A two-dimensional donor in a disc with a magnetic field, a flux line and a Robin wall: Temple and Lehmann bounds

In effective atomic units, H = ½(−i∇ + A)² − 1/r acts in the 2D continuum region r < 0.25, with ∂ψ/∂r = −0.25ψ at r = 0.25. The vector potential A_φ = 32r + 0.5/r describes a uniform field B = 64 and a line of 0.5 flux quanta at the centre. States go as e^(imφ). The wave function is regular at r = 0. Enclose E, the second level with m = 0. Levels are counted within that sector.

Bounds, including intermediate ones, are rounded outwards (lower ones down, upper ones up). Gaps and percentages come from the printed numbers.

If E < ρ ≤ E₃, the third level, then (H − E)(H − ρ) ≥ 0. That gives Temple's E ≥ ⟨H⟩ − variance/(ρ − ⟨H⟩) whenever ⟨H⟩ < ρ. Here ½(m/r + A_φ)² = 0.125/r² + 16 + 512r², so the kinetic energy has angular momentum 1/2. A polynomial with two nodes whose local energy Hψ/ψ is proved to exceed 499 shows that E₃ does too. Take ρ = 499.

Put r = 0.25x and write the radial function as r^(1/2) f(x). On 0 < x < 1,
  Hf = [−8x f″ − 16f′ − (4 − 16x − 32x³)f]/x.
The measure is x² dx, and f needs f′(1) = −(9/16)f(1). The first three basis functions are
  f₁ = 25 − 9x,  Hf₁ = 44/x + 436 − 144x + 800x² − 288x³
  f₂ = 41x − 25x²,  Hf₂ = −656/x + 1036 + 756x − 400x² + 1312x³ − 800x⁴
  f₃ = 57x² − 41x³,  Hf₃ = −2736 + 3708x + 1076x² − 656x³ + 1824x⁴ − 1312x⁵
i, j | ⟨fᵢ, fⱼ⟩ | ⟨fᵢ, Hfⱼ⟩ | ⟨Hfᵢ, Hfⱼ⟩
1, 1 | 3361/30 | 461981/105 | 18869072/105
1, 2 | 1899/20 | 19286/5 | 56214916/315
2, 2 | 8801/105 | 1267843/315 | 1142898776/3465
1, 3 | 1709/21 | 357733/105 | 69975368/385
2, 3 | 4139/56 | 1226474/315 | 132337868/385
3, 3 | 16801/252 | 28138259/6930 | 20416502464/45045

The 2×2 secular equation ε² − 232.596ε + 7548.39 ≈ 0 has roots 38.989 and 193.61 (rounded up), so E ≤ 193.61. Lehmann's vector, which maximizes the Temple bound, is near
  f = 5f₁ − 6f₂ = 125 − 291x + 150x²,
  Hf = 4156/x − 4036 − 5256x + 6400x² − 9312x³ + 4800x⁴,
with ⟨H⟩ = 4926562/25477 ≈ 193.37 and variance 9255. Subtracting 9255/305.6 ≈ 30.28 gives E ≥ 163.0.
The 3×3 secular equation ε³ − 781.670ε² + 133286ε − 4.06234e6 ≈ 0 has roots 38.920, 188.24 and 554.52 (rounded up), so E ≤ 188.24. Lehmann's vector is near
  f = 5f₁ − 7f₃ = 125 − 45x − 399x² + 287x³,
  Hf = 220/x + 21332 − 26676x − 3532x² + 3152x³ − 12768x⁴ + 9184x⁵,
with ⟨H⟩ ≈ 189.916 and variance 1608. Subtracting 1608/309.1 ≈ 5.202 gives E ≥ 184.71.

More polynomials close the gap, which is given relative to Δ = E₃ − E ≈ 313:
functions | Ritz upper | Temple with Ritz's vector | Lehmann lower | gap/Δ | seconds
2 | 194 | 163 | 163 | 0.099 | 0.003
3 | 188.3 | 181.6 | 184.7 | 0.012 | 0.003
4 | 186.61 | 186.14 | 186.47 | 4.5e-4 | 0.005
5 | 186.579 | 186.496 | 186.561 | 5.8e-5 | 0.005
7 | 186.573397 | 186.573171 | 186.573302 | 3.0e-7 | 0.01
9 | 186.573390462 | 186.573390235 | 186.573390369 | 3.0e-10 | 0.01

At ρ = 499, raising the lower bound from 184.7 to 186.573390369 closes 52% of the 3-function gap.

Local-energy bounds on the same level as the outer wall moves:
outer wall's r | lower | upper
0.175 | 352.74 | 352.75
0.225 | 222.95 | 222.96
0.25 | 186.57 | 186.58
0.325 | 128.66 | 128.67